Order of two Bloch levels at Γ in a body-centred cubic lattice with space group Ia3̄

A particle in the infinite continuum has H = −∇² + V, with

V = 1.5 C₁ + 3 C₂
C₁ = cos 2x + cos 2y + cos 2z
C₂ = sin 3x sin 2y cos z + cyclic

Lengths are in units of a/2π and energies of (2πħ/a)²/2m, for a cube of side a. Reciprocal vectors G = (h, j, l) have integer entries with h + j + l even, and |G|² = h² + j² + l².

At Bloch vector k = (0, 0, 0), sector A is even under (x, y, z) → (−x, y, z + π) and (x + π, −y, z), and odd under (x, y + π, −z). Sector B is even under (z, −x, −y + π), and odd under (−x, y, z + π). Bound their lowest levels, E_A and E_B, and Δ = E_B − E_A. “+ cyclic” adds the two images, under x → y → z → x, of all the terms before it in its sum.

Bounds are rounded outwards (lower ones down, upper ones up), and each term in a sum's upper bound is rounded up. Percentages and bounds on Δ come from the printed numbers.

Term by term V ≥ −(1.5×3 + 3×3) = −13.5, and subdividing the cell proves V ≥ v = −4.74.

Sector A has symmetrized waves of kinetic energy 2, 4, 6, …, of which 14 are needed.

function | kinetic energy t | mean square
f₁ = cos x sin y | 2 | 1/4
f₂ = sin 2x cos y cos z | 6 | 1/8
f₃ = cos x sin y cos 2z | 6 | 1/8
f₄ = cos 2y sin 2z | 8 | 1/4
f₅ = cos 3x sin y | 10 | 1/4
f₆ = cos x sin 3y | 10 | 1/4
f₇ = cos 2x cos 2y sin 2z | 12 | 1/8
f₈ = sin 2x cos 3y cos z | 14 | 1/8
f₉ = sin x sin 2y sin 3z | 14 | 1/8
f₁₀ = sin 4x cos y cos z | 18 | 1/8
f₁₁ = cos 4y sin 2z | 20 | 1/4
f₁₂ = sin 3x sin 2y sin 3z | 22 | 1/8
f₁₃ = cos 2x cos 4y sin 2z | 24 | 1/8
f₁₄ = sin 4x cos 3y cos z | 26 | 1/8

C₁f₁ = f₃ + (1/2) f₅ + (1/2) f₆
C₂f₁ = (1/4) f₂ + (1/4) f₄ + (1/4) f₇ − (1/4) f₈ + (1/4) f₉ + (1/4) f₁₀ − (1/4) f₁₁ + (1/4) f₁₂ − (1/4) f₁₃ − (1/4) f₁₄
Vf₁ = 0.75 f₂ + 1.5 f₃ + 0.75 f₄ + 0.75 f₅ + 0.75 f₆ + 0.75 f₇ − 0.75 f₈ + 0.75 f₉ + 0.75 f₁₀ − 0.75 f₁₁ + 0.75 f₁₂ − 0.75 f₁₃ − 0.75 f₁₄

So f₁ has energy θ = 2, and squared couplings (after normalization) w₂ = 0.75²/2 = 0.28125, w₃ = 1.5²/2 = 1.125, w₄ = 0.75² = 0.5625, w₅ = 0.75² = 0.5625, w₆ = 0.75² = 0.5625, w₇ = 0.75²/2 = 0.28125, w₈ = 0.75²/2 = 0.28125, w₉ = 0.75²/2 = 0.28125, w₁₀ = 0.75²/2 = 0.28125, w₁₁ = 0.75² = 0.5625, w₁₂ = 0.75²/2 = 0.28125, w₁₃ = 0.75²/2 = 0.28125 and w₁₄ = 0.75²/2 = 0.28125. W = V − v is nonnegative with mean 4.74 in f₁, so Cauchy–Schwarz gives W ≥ |Wf₁⟩⟨Wf₁|/⟨f₁, Wf₁⟩ (Aronszajn). This rank-one term lifts the lowest level of −∇² + v from −2.74 to at least E, for any E between that and the next level, −0.74, at which Σ w/(t + v − E) ≤ 4.74²/(E + 2.74) − 4.74. At E = −0.75 the left side is 1.40625/2.01 + 0.5625/4.01 + 1.125/6.01 + 0.28125/8.01 + 0.5625/10.01 + 0.28125/14.01 + 0.5625/16.01 + 0.28125/18.01 + 0.28125/20.01 + 0.28125/22.01 ≤ 0.700 + 0.141 + 0.188 + 0.036 + 0.057 + 0.021 + 0.036 + 0.016 + 0.015 + 0.013 = 1.223 and the right is at least 6.55, so E_A ≥ −0.75. V averages 0 in f₃, so f₁ + u f₃ has energy (2 + 1.5 u + 3 u²)/(1 + 0.5 u²), and u = −0.35 gives E_A ≤ 1.74.

Sector B starts at t = 2, 6, 10, …, of which eleven are needed.

function | t | mean square
g₁ = sin(x + y) + sin(x − y) + cyclic | 2 | 3
g₂ = cos 2x sin y cos z + cyclic | 6 | 3/8
g₃ = sin(3x + y) + sin(3x − y) + cyclic | 10 | 3
g₄ = sin(3x + z) − sin(3x − z) + cyclic | 10 | 3
g₅ = sin 2x sin 2y sin 2z | 12 | 1/8
g₆ = sin 3x cos y cos 2z + cyclic | 14 | 3/8
g₇ = cos 4x sin y cos z + cyclic | 18 | 3/8
g₈ = sin(3x + 3y) + sin(3x − 3y) + cyclic | 18 | 3
g₉ = sin 3x cos 3y cos 2z + cyclic | 22 | 3/8
g₁₀ = sin 4x sin 2y sin 2z + cyclic | 24 | 3/8
g₁₁ = cos 4x sin 3y cos z + cyclic | 26 | 3/8

C₁g₁ = 2 g₂ + (1/2) g₃ + (1/2) g₄
C₂g₁ = (1/2) g₂ + (1/4) g₃ + (3/2) g₅ + g₆ − (1/2) g₇ − (1/4) g₈ − (1/2) g₉ + (1/2) g₁₀ − (1/2) g₁₁
Vg₁ = 4.5 g₂ + 1.5 g₃ + 0.75 g₄ + 4.5 g₅ + 3 g₆ − 1.5 g₇ − 0.75 g₈ − 1.5 g₉ + 1.5 g₁₀ − 1.5 g₁₁

Here θ = 2, and w₂ = 4.5²/8 = 2.53125, w₃ = 1.5² = 2.25, w₄ = 0.75² = 0.5625, w₅ = 4.5²/24 = 0.84375, w₆ = 3²/8 = 1.125, w₇ = 1.5²/8 = 0.28125, w₈ = 0.75² = 0.5625, w₉ = 1.5²/8 = 0.28125, w₁₀ = 1.5²/8 = 0.28125 and w₁₁ = 1.5²/8 = 0.28125. Now W has mean 4.74, and E = 0.11 lies between −2.74 and 1.26. The sum is 2.53125/1.15 + 2.8125/5.15 + 0.84375/7.15 + 1.125/9.15 + 0.84375/13.15 + 0.28125/17.15 + 0.28125/19.15 + 0.28125/21.15 ≤ 2.202 + 0.547 + 0.119 + 0.123 + 0.065 + 0.017 + 0.015 + 0.014 = 3.102, against 4.74²/2.85 − 4.74 ≥ 3.143, so E_B ≥ 0.11. V averages 0.75 in g₂, so g₁ + u g₂ has energy (2 + 1.125 u + 0.84375 u²)/(1 + 0.125 u²), and u = −0.86 gives E_B ≤ 1.52.

So far −1.63 ≤ Δ ≤ 2.27, which leaves the order open. Now let P project on a sector's n functions of least kinetic energy, listed above or not. Ritz's upper bound ignores the rest. Schur's lower bound keeps the couplings to them, but lowers V to −4.74 among them. Aronszajn's lowers W = V + 4.74 ≥ 0 to WP(PWP)⁻¹PW, and also bounds the second level, which Temple's inequality needs.

sector | n | Ritz (upper) | Schur | Aronszajn | Temple | (upper − best lower)/splitting | time
A | 1 | 2.00 | −0.75 | −0.75 | no bound | 998% | 4 ms
A | 5 | 1.70 | 0.87 | 1.07 | −4.17 | 229% | 5 ms
A | 16 | 1.414 | 1.311 | 1.316 | 0.488 | 36% | 6 ms
A | 39 | 1.3429 | 1.3368 | 1.3371 | 1.2477 | 2.1% | 10 ms
A | 94 | 1.33808 | 1.33788 | 1.33789 | 1.33301 | 0.069% | 26 ms
A | 214 | 1.33790707 | 1.33790645 | 1.33790643 | 1.33787701 | 0.00022% | 0.1 s
B | 1 | 2.00 | −0.38 | 0.11 | −14.86 | 686% | 4 ms
B | 4 | 1.24 | 0.96 | 0.99 | 0.66 | 91% | 5 ms
B | 9 | 1.090 | 1.055 | 1.057 | 0.967 | 12% | 4 ms
B | 20 | 1.0652 | 1.0617 | 1.0618 | 1.0448 | 1.2% | 5 ms
B | 47 | 1.062276 | 1.062260 | 1.062260 | 1.062098 | 0.0058% | 9 ms
B | 107 | 1.06226144 | 1.06226140 | 1.06226139 | 1.06226076 | 1.5×10⁻⁵% | 25 ms

Hence −0.27564567 ≤ Δ ≤ −0.27564501, and B is lower. Among all the levels at this k (uncertified), E_A is shared by bands 6 to 8 and E_B is band 5.

First-order perturbation theory gives Δ = 0, missing the splitting. Second order gives 2 − 1.40625/4 − 0.5625/6 − 1.125/8 − 0.28125/10 − 0.5625/12 − 0.28125/16 − 0.5625/18 − 0.28125/20 − 0.28125/22 − 0.28125/24 ≈ 1.252 for A, which is provably too low, by about 31% of |Δ|. For B it gives 2 − 2.53125/4 − 2.8125/8 − 0.84375/10 − 1.125/12 − 0.84375/16 − 0.28125/20 − 0.28125/22 − 0.28125/24 ≈ 0.746, which is provably too low, by about 115% of |Δ|.

Against E_A ≈ 1.3379, at n = 16 the Ritz value, 1.4134, is 0.0755 too high and the Schur bound, 1.3112, is 0.0267 too low. The omitted part of the state has mean kinetic energy 22 and mean potential 0.5 (uncertified), where the bound assumes −4.74. Giving every omitted function the least of their kinetic energies, 16, makes the Schur bound 1.2512, which multiplies its error by 3.2. Using the floor −13.5 instead makes the Schur bound 1.1594, which multiplies its error by 6.7.